A one-dimensional mixture of one Bose gas and one Fermi gas with contact repulsion

Spinless particles fill an infinite line, with ħ = 1, total density 1 and pair potentials λc δ(x − x′). We bound the ground-state energy per particle, E, at λ = 0.05, 0.2, 0.5 and 10.

Species | Density | Mass | c with A | c with B
A (boson) | 0.1 | 1 | 5 | 3
B (fermion) | 0.9 | 5 | 3 | –

Bounds on E and e(γ) are rounded outwards (lower ones down, upper ones up). Gaps come from the printed numbers.

A Lieb–Liniger gas of density n, inverse mass μ and coupling g has the energy density μn³e(γ)/2, with γ = g/(μn). Here e rises from γ at weak coupling to π²/3, and is enclosed from its integral equation, at the unrounded γ. The lowest state of any symmetry is bosonic, so this is a lower bound for any set of species that share μ and g. Split H into such pieces, where the μ's of those that hold a species add to at most its 1/mass, and the g's of those that hold a pair to at most its λc. The pieces' energies add to a lower bound. Like fermions never meet, so their coupling counts as ∞.

λ | Piece | n | μ | g | γ | e(γ) ≥ | Energy
0.05 | AB | 1 | 0.0063 | 0.15 | 23.8 | 2.8031 | 0.00883
0.05 | A | 0.1 | 0.9937 | 0.1 | 1.01 | 0.64224 | 0.00032
0.05 | B | 0.9 | 0.1937 | ∞ | ∞ | 3.2898 | 0.23227
So E ≥ 0.2414.
0.2 | AB | 1 | 0.025 | 0.6 | 24.0 | 2.806 | 0.0351
0.2 | A | 0.1 | 0.975 | 0.4 | 4.10 | 1.605 | 0.0008
0.2 | B | 0.9 | 0.175 | ∞ | ∞ | 3.289 | 0.2098
So E ≥ 0.245.
0.5 | AB | 1 | 0.063 | 1.5 | 23.8 | 2.803 | 0.0883
0.5 | A | 0.1 | 0.937 | 1 | 10.7 | 2.356 | 0.0011
0.5 | B | 0.9 | 0.137 | ∞ | ∞ | 3.289 | 0.1642
So E ≥ 0.253.
10 | AB | 1 | 0.2 | 30 | 150 | 3.203 | 0.3203
10 | A | 0.1 | 0.8 | 20 | 250 | 3.237 | 0.0013
So E ≥ 0.321.

From above, a group of species shares one Lieb–Liniger wavefunction, with μ averaged over its particles and g over its pairs. Groups that overlap are independent, and add the mean field λc n n′ for each two of their species. Separate domains divide the line; n is then the density inside one, and its energy is weighted by its share.

λ | Group | Domain (share) | n | μ | g | γ | e(γ) ≤ | Energy
0.05 | A | 1 (1) | 0.1 | 1 | 0.25 | 2.50 | 1.212 | 0.00061
0.05 | B | 1 (1) | 0.9 | 0.2 | ∞ | ∞ | 3.290 | 0.23984
Mean field adds 0.01350, so E ≤ 0.2540.
0.2 | A | 1 (1) | 0.1 | 1 | 1 | 10.0 | 2.311 | 0.0012
0.2 | B | 1 (1) | 0.9 | 0.2 | ∞ | ∞ | 3.290 | 0.2398
Mean field adds 0.0540, so E ≤ 0.295.
0.5 | A | 1 (0.11) | 10/11 | 1 | 2.5 | 2.75 | 1.285 | 0.0531
0.5 | B | 2 (0.89) | 90/89 | 0.2 | ∞ | ∞ | 3.290 | 0.3028
So E ≤ 0.356.
10 | A | 1 (0.16) | 0.625 | 1 | 50 | 80.0 | 3.132 | 0.0612
10 | B | 2 (0.84) | 15/14 | 0.2 | ∞ | ∞ | 3.290 | 0.3399
So E ≤ 0.402.

Method | λ = 0.05 | λ = 0.2 | λ = 0.5 | λ = 10
E ≥, pieces of one species (0.02 s per λ) | 0.2404 | 0.240 | 0.241 | 0.241
E ≥, pieces of up to two species (0.03 s) | 0.2414 | 0.245 | 0.253 | 0.321
E ≤, all independent | 0.2540 | 0.295 | 0.377 | 2.942
E ≤, one group | 0.4606 | 0.461 | 0.461 | 0.461
E ≤, all apart | 0.2872 | 0.326 | 0.356 | 0.402
E ≤, best grouping | 0.2540 | 0.295 | 0.356 | 0.402
best gap/upper bound | 5.0% | 17% | 29% | 20%